Weighted cluster bounds for the mass-imbalanced Hubbard model on the star lattice at n = 1/2

Spin-½ electrons move on an infinite two-dimensional lattice with sites A, B, C, D, E and F in each cell. Each cell's bonds, with the far end's cell offset in brackets, are of two types:
  α (in triangles): A–B, A–C, B–C, D–E, D–F, E–F, with t↑ = 1, t↓ = 0.5
  β (between triangles): A–D, E–B(1,0), F–C(0,1), with t↑ = 0.5, t↓ = 0.25
Each site has three bonds.

  H = Σ_bonds [−t↑ T↑_ij − t↓ T↓_ij] + Σ_sites U d_i,

with T↑_ij = c†_i↑ c_j↑ + h.c., T↓_ij = c†_i↓ c_j↓ + h.c., n_i = n_i↑ + n_i↓ and d_i = n_i↑ n_i↓. Here U = 6. There are n = 1/2 electrons per site, or 3 per cell, with any magnetization, and e is the ground-state energy per site. How well do clusters of 2 to 8 sites bound e from below?

Bounds are rounded outwards (lower ones down, upper ones up), and levels are rounded down unless marked “about”. Unless stated otherwise, gaps and percentages come from the printed numbers.

Single bonds. Sharing each site's terms equally among its bonds writes H as a sum of two-site operators h.
  α, 6 per cell: h = −T↑_12 − 0.5 T↓_12 + 2(d_1 + d_2). With N = 0 to 4 electrons the lowest levels are 0, −1, 1 − 0.5√13 ≥ −0.8028, 1 and 4.
  β, 3 per cell: h = −0.5 T↑_12 − 0.25 T↓_12 + 2(d_1 + d_2). The levels are 0, −0.5, −0.25, 1.5 and 4.
The minima add, so e ≥ [6 × (−1) + 3 × (−0.5)]/6 = −1.2500.

Upper bounds come from trial states. Uncorrelated sites, filled at random so as to minimize just the on-site terms, have energy 0. A Hartree–Fock state (local spins up to 0.42, a net spin of 0.08 per site, densities that differ by up to 0.58 on equivalent sites) gives e ≤ −0.6069. Separate strips holding 8/9 of the bonds, in matrix-product states of bond dimension 50, give e ≤ −0.7062. A gap is the distance from a lower bound to −0.7062, relative to the energy 0.7062 gained over the uncorrelated sites.

Anderson's clusters. Averaging a ground state over the lattice's symmetries keeps its energy and gives equivalent terms equal means. All sites are equivalent. So if a cluster operator h has the same total coefficient, for each type of term, as one cell of H − μ Σ n_i, then 6e − 3μ = ⟨h⟩, which is at least the lowest level λ of h over all sectors of particle number and Sᶻ. Each bound has its own best μ, and a cluster's means refer to a mixture of the lowest states of h with the right density. The table gives the lower bound on e when each total is shared equally, and when the shares are optimized. Sites are named by position, so B10 is site B of cell (1,0).
row | sites | shape | bonds | largest sector | equal weights | optimized | gap | seconds
(a) | A00 B00 D00 | path | 1α 1β | 9 | −1.0422 | −1.0353 | 47% | <0.1
(b) | A00 B00 C00 D00 | triangle, one dangling site | 3α 1β | 36 | −0.8089 | −0.7838 | 11% | <0.1
(c) | A00 B00 C00 D00 E00 | triangle, two dangling sites | 4α 1β | 100 | −0.8242 | −0.7624 | 8.0% | 0.2
(d) | A00 D00 E00 F00 C01 | triangle, two dangling sites | 3α 2β | 100 | −0.8059 | −0.7537 | 6.7% | 0.2
(e) | A00 B00 C00 D00 E00 F00 | two triangles | 6α 1β | 400 | −0.7713 | −0.7556 | 7.0% | 0.8
(f) | A00 D00 E00 F00 C01 B10 | triangle, three dangling sites | 3α 3β | 400 | −0.8160 | −0.7408 | 4.9% | 0.6
(g) | A00 B00 C00 D00 E00 F00 C01 | two triangles, one dangling site | 6α 2β | 1225 | −0.7621 | −0.7396 | 4.7% | 3
(h) | A00 B00 C00 D00 E00 F00 B01 C01 | two triangles, two dangling sites | 7α 2β | 4900 | −0.7916 | −0.7395 | 4.7% | 22
(i) | A00 B00 C00 D00 E00 F00 C01 B10 | two triangles, two dangling sites | 6α 3β | 4900 | −0.7726 | −0.7336 | 3.9% | 13
With equal weights (c), (f), (h) and (i) each lose to some smaller cluster. Optimized, (d) with 5 sites beats every equal-weight row. At equal size, optimized (f) beats (e) despite having fewer bonds.

Number the sites as listed, from 1. Row (a) has bonds α 12, β 13. Its optimized weights, at μ = −0.34, round to
  h = −3 T↓_12 − 0.75 T↓_13 − 6 T↑_12 − 1.5 T↑_13 + 18.31 d_1 + 8.06 d_2 + 9.63 d_3 + 1.15 n_1 + 0.9 n_2 − 0.01 n_3.
With 0, 1, 2, … electrons the lowest levels are about 0.00, −5.193, −5.191, −3.04, 6.34, 17.75, 40.08. The proved minimum gives e ≥ [−5.1928 − 0.34 × 3]/6 ≥ −1.0355. A separate certificate, not shown, has less rounded coefficients, and its own minimum over all particle numbers gives −1.0353.

Row (d) has bonds α 23 24 34, β 12 45. Its optimized weights, at μ = −0.15, round to
  h = −1.56(T↓_23 + T↓_34)/2 − 1.44 T↓_24 − 0.75(T↓_12 + T↓_45)/2 − 3.54(T↑_23 + T↑_34)/2 − 2.46 T↑_24 − 1.5(T↑_12 + T↑_45)/2 + 1.52(d_1 + d_5)/2 + 25.39(d_2 + d_4)/2 + 9.09 d_3 + 0.11(n_1 + n_5)/2 + 0.8(n_2 + n_4)/2 − 0.01 n_3.
The levels are about 0.00, −3.84, −4.070, −4.074, −3.81, −3.06, −2.16, 0.81, 9.70, 22.21, 37.80. The proved minimum gives e ≥ [−4.0739 − 0.15 × 3]/6 ≥ −0.7540. A separate certificate with less rounded coefficients gives −0.7537.

Row (f) has bonds α 23 24 34, β 12 36 45. Its optimized weights, at μ = −0.12, round to
  h = −3(T↓_23 + T↓_24 + T↓_34)/3 − 0.75(T↓_12 + T↓_36 + T↓_45)/3 − 6(T↑_23 + T↑_24 + T↑_34)/3 − 1.5(T↑_12 + T↑_36 + T↑_45)/3 + 1.12(d_1 + d_5 + d_6)/3 + 34.88(d_2 + d_3 + d_4)/3 + 0.13(n_1 + n_5 + n_6)/3 + 0.59(n_2 + n_3 + n_4)/3.
The levels are about 0.00, −3.87, −4.076, −4.084, −4.066, −3.88, −3.54, −3.08, −2.52, 0.66, 9.76, 23.60, 37.44. The proved minimum gives e ≥ [−4.0843 − 0.12 × 3]/6 ≥ −0.7408.

Row (g) has bonds α 12 13 23 45 46 56, β 14 67. In its certificate, at μ = −0.1, h is the sum over rows of the coefficient times the average of the operators.
operators | equal share | mean at equal shares (uncertified) | optimized coefficient, rounded
T↑_ij on α bonds, total −6:
  T↑_12, T↑_13 | 1/3 | 0.59 | −0.94
  T↑_23 | 1/6 | 0.61 | −0.05
  T↑_45 | 1/6 | 0.54 | −1.6
  T↑_46 | 1/6 | 0.54 | −2.01
  T↑_56 | 1/6 | 0.56 | −1.4
T↓_ij on α bonds, total −3:
  T↓_12, T↓_13 | 1/3 | 0.32 | −0.57
  T↓_23 | 1/6 | 0.30 | −0.02
  T↓_45 | 1/6 | 0.38 | −0.65
  T↓_46 | 1/6 | 0.39 | −1.1
  T↓_56 | 1/6 | 0.38 | −0.66
T↑_ij on β bonds, total −1.5:
  T↑_14 | 1/2 | 0.20 | −0.91
  T↑_67 | 1/2 | 0.27 | −0.59
T↓_ij on β bonds, total −0.75:
  T↓_14 | 1/2 | 0.25 | −0.56
  T↓_67 | 1/2 | 0.45 | −0.19
d_i, total 36:
  d_1 | 1/7 | 0.02 | 4.04
  d_2, d_3 | 2/7 | 0.01 | 2.67
  d_4 | 1/7 | 0.02 | 11.16
  d_5 | 1/7 | 0.01 | 7.86
  d_6 | 1/7 | 0.02 | 10.02
  d_7 | 1/7 | 0.001 | 0.25
n_i, total 0.6:
  n_1 | 1/7 | 0.54 | 0.24
  n_2, n_3 | 2/7 | 0.51 | −0.03
  n_4 | 1/7 | 0.54 | 0.26
  n_5 | 1/7 | 0.51 | −0.06
  n_6 | 1/7 | 0.57 | 0.15
  n_7 | 1/7 | 0.32 | 0.04
The levels are about 0.00, −3.35, −3.99, −4.139, −4.138, −4.06, −3.75, −3.32, −2.03, −0.38, 1.93, 6.38, 13.80, 24.18, 37.20. The proved minimum gives e ≥ [−4.1393 − 0.1 × 3]/6 ≥ −0.7399. A separate certificate with less rounded coefficients gives −0.7396. Equal weights let ⟨n_6⟩ exceed ⟨n_7⟩ by 0.25, and the optimum brings both to about 0.50.

Reweighting (g) gains 0.0225, or 40% of its gap at equal weights. By the unrounded bounds of separate runs, reweighting only d_i gives 41% of that gain, only n_i gives 12%, only T↑_ij gives 9% and only T↓_ij gives 9%. Reweighting all but d_i gives 41%, all but n_i gives 92%, all but T↑_ij gives 49% and all but T↓_ij gives 66%.

The gap 0.0334 of (g) splits among the terms of H by the difference of their uncertified means:
term | coefficient per site | mean in the bound | in the best trial state | part of the gap
T↑_ij on α bonds | −1 | 0.57826 | 0.59486 | −0.0166
T↓_ij on α bonds | −0.5 | 0.27313 | 0.27006 | 0.0015
T↑_ij on β bonds | −0.25 | 0.23360 | 0.09378 | 0.0350
T↓_ij on β bonds | −0.125 | 0.27098 | 0.16201 | 0.0136
d_i | 6 | 0.01125 | 0.01122 | −0.0002
These approximate parts add up to 0.0333.

Result: −0.7336 ≤ e ≤ −0.7062, a gap of 3.9%. The lower bound comes from row (i), by a separate certificate that is not shown. The best mean-field energy found, −0.6069, is too high by 0.0993 to 0.1267.